Four electrons on a sphere around a monopole

Four electrons move on a continuous sphere of radius R = 0.2 bohr, pierced evenly by three flux quanta (all Landau levels, no Zeeman term). In units of R and ħ²/mR², and with kinetic momenta π, H = Σ½πᵢ² + ΣV over six pairs, with V = 0.2/r along the chord r. E is the lowest level with S = 0, L = 4.

Bounds are rounded outwards (lower ones down, upper ones up). Gaps come from the printed numbers.

Shells l = 3/2, 5/2, 7/2, 9/2, … have energies 0.75, 3.25, 6.75, 11.25, … This symmetry first occurs in the configuration (3/2)⁴, and has 1, 3, 8, 4, 6, 15, 3, … multiplets at kinetic energies 3, 5.5, 8, 9, 10.5, 11.5, 13, … So r ≤ 2 gives E ≥ 3 + 6 × 0.1 = 3.6.

In Legendre polynomials 1/r = ΣPₖ and r = 4/3 − (4/5)P₁ − (4/21)P₂ − (4/45)P₃ − … By exchange symmetry and angular momentum J, that state and the first of some other symmetries have these numbers of pairs.
pair | J | ⟨1/r⟩ = ⟨P₀⟩ + ⟨P₁⟩ + … | ⟨r⟩ | S = 0, L = 4 | S = 1, L = 3 | S = 1, L = 2 | S = 1, L = 1
(3/2)², antisymmetric | 0 | 1 − 3/5 + 1/5 − 1/35 = 4/7 | 16/9 | 0 | 1/2 | 1 | 1/2
(3/2)², antisymmetric | 2 | 1 − 3/25 − 3/25 − 1/175 = 132/175 | 2288/1575 | 3 | 7/2 | 3 | 7/2
(3/2)², symmetric | 1 | 1 − 11/25 + 1/25 + 3/175 = 108/175 | 176/105 | 2/5 | 3/10 | 3/5 | 13/10
(3/2)², symmetric | 3 | 1 + 9/25 + 1/25 + 1/1225 = 1716/1225 | 2288/2205 | 13/5 | 17/10 | 7/5 | 7/10
For S = 0, L = 4, first order is 3 + 0.2 × (2.2629 + 0.2469 + 3.6421), so E ≤ 4.231. Bazley's V ≥ Π(ΠV⁻¹Π)⁻¹Π, with Π projecting on this configuration, puts 1/⟨r⟩ for ⟨1/r⟩, giving 3 + 0.2 × (2.0651 + 0.2386 + 2.5057) ≈ 3.962. The untouched levels start at 5.5, so E ≥ 3.961.

Projecting V + c on all products under a kinetic cut leaves the others above cut − 6c. For example 1/(V + 3.5) ≈ 0.271 − 0.0126P₁ − 0.0112P₂ − 0.0101P₃ − … Against Rayleigh–Ritz there, relative to the Coulomb shift 1.21:
cut | multiplets | c | lower | upper | gap | time
8 | 4 | 0.6 | 4.115 | 4.216 | 8.3% | 20 ms
11.5 | 22 | 1.2 | 4.148 | 4.210 | 5.1% | 70 ms
16 | 74 | 1.9 | 4.165 | 4.206 | 3.4% | 0.28 s
20 | 160 | 2.6 | 4.173 | 4.205 | 2.6% | 0.48 s
25.5 | 342 | 3.5 | 4.178 | 4.205 | 2.2% | 6.0 s (with set-up for all rows)
At the last cut c = 0 would give 4.139. Altogether 4.178 ≤ E ≤ 4.205. In the trial state's main configurations, the projected (and trial) state has weight 0.994 (0.993) in (3/2)⁴ and 0.005 (0.006) in (3/2)³(5/2), and its pairs average P₁ ≈ 0.036 (0.035), P₂ ≈ −0.045 (−0.046) and P₃ ≈ −0.004 (−0.005).

The same method encloses those other symmetries' lowest levels.
symmetry | first in | first order | lowest level | against E
S = 1, L = 3 | (3/2)⁴ | 3 + 0.2 × (0.2857 + 2.6400 + 0.1851 + 2.3814) ≈ 4.098 | [4.058, 4.082] | 0.096 to 0.147 below
S = 1, L = 2 | (3/2)⁴ | 3 + 0.2 × (0.5714 + 2.2629 + 0.3703 + 1.9611) ≈ 4.033 | [4.001, 4.021] | 0.157 to 0.204 below
S = 1, L = 1 | (3/2)⁴ | 3 + 0.2 × (0.2857 + 2.6400 + 0.8023 + 0.9806) ≈ 3.942 | [3.923, 3.935] | 0.243 to 0.282 below